The saturation field of the spin-1 Heisenberg branched chain with biquadratic exchange

Each cell n ∈ ℤ has spins aₙ, bₙ and cₙ of length 1 (ħ = 1), and

H = H₀ − h Sᶻ_total, with H₀ = Σₙ [aₙ·cₙ + cₙ·aₙ₊₁ + 2 aₙ·bₙ − 2 [(aₙ·cₙ)² + (cₙ·aₙ₊₁)²] − 4 (aₙ·bₙ)²].

Bracket h_sat, the least h at which the polarized state is a ground state.

Bounds and percentage ranges are rounded outwards (lower ends down, upper ends up). Excesses come from the printed numbers.

The polarized state has ⟨H₀⟩ = 2 × 1 + 2 × 1 − 2 × 2 × 1 − 4 × 1 = −4 per cell. A magnon (one spin lowered by a step) of momentum k costs an eigenvalue of h + T, where the Hermitian matrix T has

T_aa = −4, T_bb = −2, T_cc = −2, T_ab = 2, T_ac = 1 + e^(−ik), T_bc = 0.

With u = cos k, det(h + T) = (h − 2)(h² − 6h − 2u + 2). This is h(h − 6)(h − 2) at k = 0 and (h − 2)(h² − 6h + 4) at k = π. Over all k, the largest root in h occurs at k = 0. Below it a magnon lowers the energy, so h_sat ≥ h₁ = 6, where det(h + T) = −8(u − 1).

N magnons that change H₀ by E prove h_sat ≥ −E/N. A site named twice is lowered twice. On Bloch sums of the magnon pairs a₁a₁, a₁b₁, b₁b₁ and c₁c₁ with momentum 0, H₀ changes by [[−16, 6, −4, −4], [6, −8, 6, 0], [−4, 6, −8, 0], [−4, 0, 0, −8]], with lowest level at most −22.8343, so h_sat ≥ 11.4171, above h₁. Each row below limits the span from the first magnon to the last, in sites ordered a₁, b₁, c₁, a₂, …, which cramps the larger N.

N | greatest span | states | momentum | mean span | h_sat ≥ | above h₁?
2 | 48 | 147 | 0 | 0.3 | 11.9991 | yes
3 | 24 | 972 | 0 | 8.7 | 9.9930 | yes
4 | 12 | 1290 | 0 | 6.8 | 11.9158 | yes
5 | 8 | 1134 | 0 | 6.2 | 10.5917 | yes
6 | 6 | 648 | 0 | 5.7 | 10.6009 | yes

The two magnons favour a₁a₁ (57%), a₁b₁ (17%) and b₁b₁ (12%), with the rest spread over other configurations.

From above, H is the sum of the translates of

K = a₁·c₁ + c₁·a₂ + 2 a₁·b₁ − 2 [(a₁·c₁)² + (c₁·a₂)²] − 4 (a₁·b₁)² − h[(1/2) (aᶻ₁ + aᶻ₂) + bᶻ₁ + cᶻ₁],

whose polarized state lies below all its states with 1, 2, 3 and 4 magnons beyond h ≈ 7.759, 16.4164, 12.188 and 11.302 respectively (no larger number needs more than the highest of these), so h_sat ≤ 16.417. Longer runs of sites, and added terms that cancel between translates, give these upper bounds:

best cluster tried of each length | equal shares | best terms added | excess over 11.9991 | time
a₁…a₂ | 16.417 | 12.241 | 2.0% | 0.06 s
c₁…a₃ | 18.610 | 12.0076 | 0.071% | 0.1 s
a₁…c₂ | 14.415 | 12.0074 | 0.069% | 0.8 s

So 11.9991 ≤ h_sat ≤ 12.0074, which exceeds h₁ by 99.9 to 100.2%. The lower bound comes from the row with N = 2 and greatest span 48, and the upper from the row a₁…c₂, by separate certificates that are not printed.

With coupling g on (aₙ·bₙ)², and 2, 3 and 4 magnons kept within spans of only 32, 16 and 10 sites, which can understate or hide their binding:

g | h₁ | reached at | from 2 to 4 magnons | best upper bound on a₁…c₂
−1 | 6 | k = 0 | 9.4443 (N = 2) | 9.4784
−2 | 6 | k = 0 | 10.0731 (N = 2) | 10.0966
−6 | 6 | k = 0 | 14.5117 (N = 2) | 14.5147
−8 | 6 | k = 0 | 17.2705 (N = 2) | 17.2718
−12 | 6 | k = 0 | 23.0452 (N = 2) | 23.0456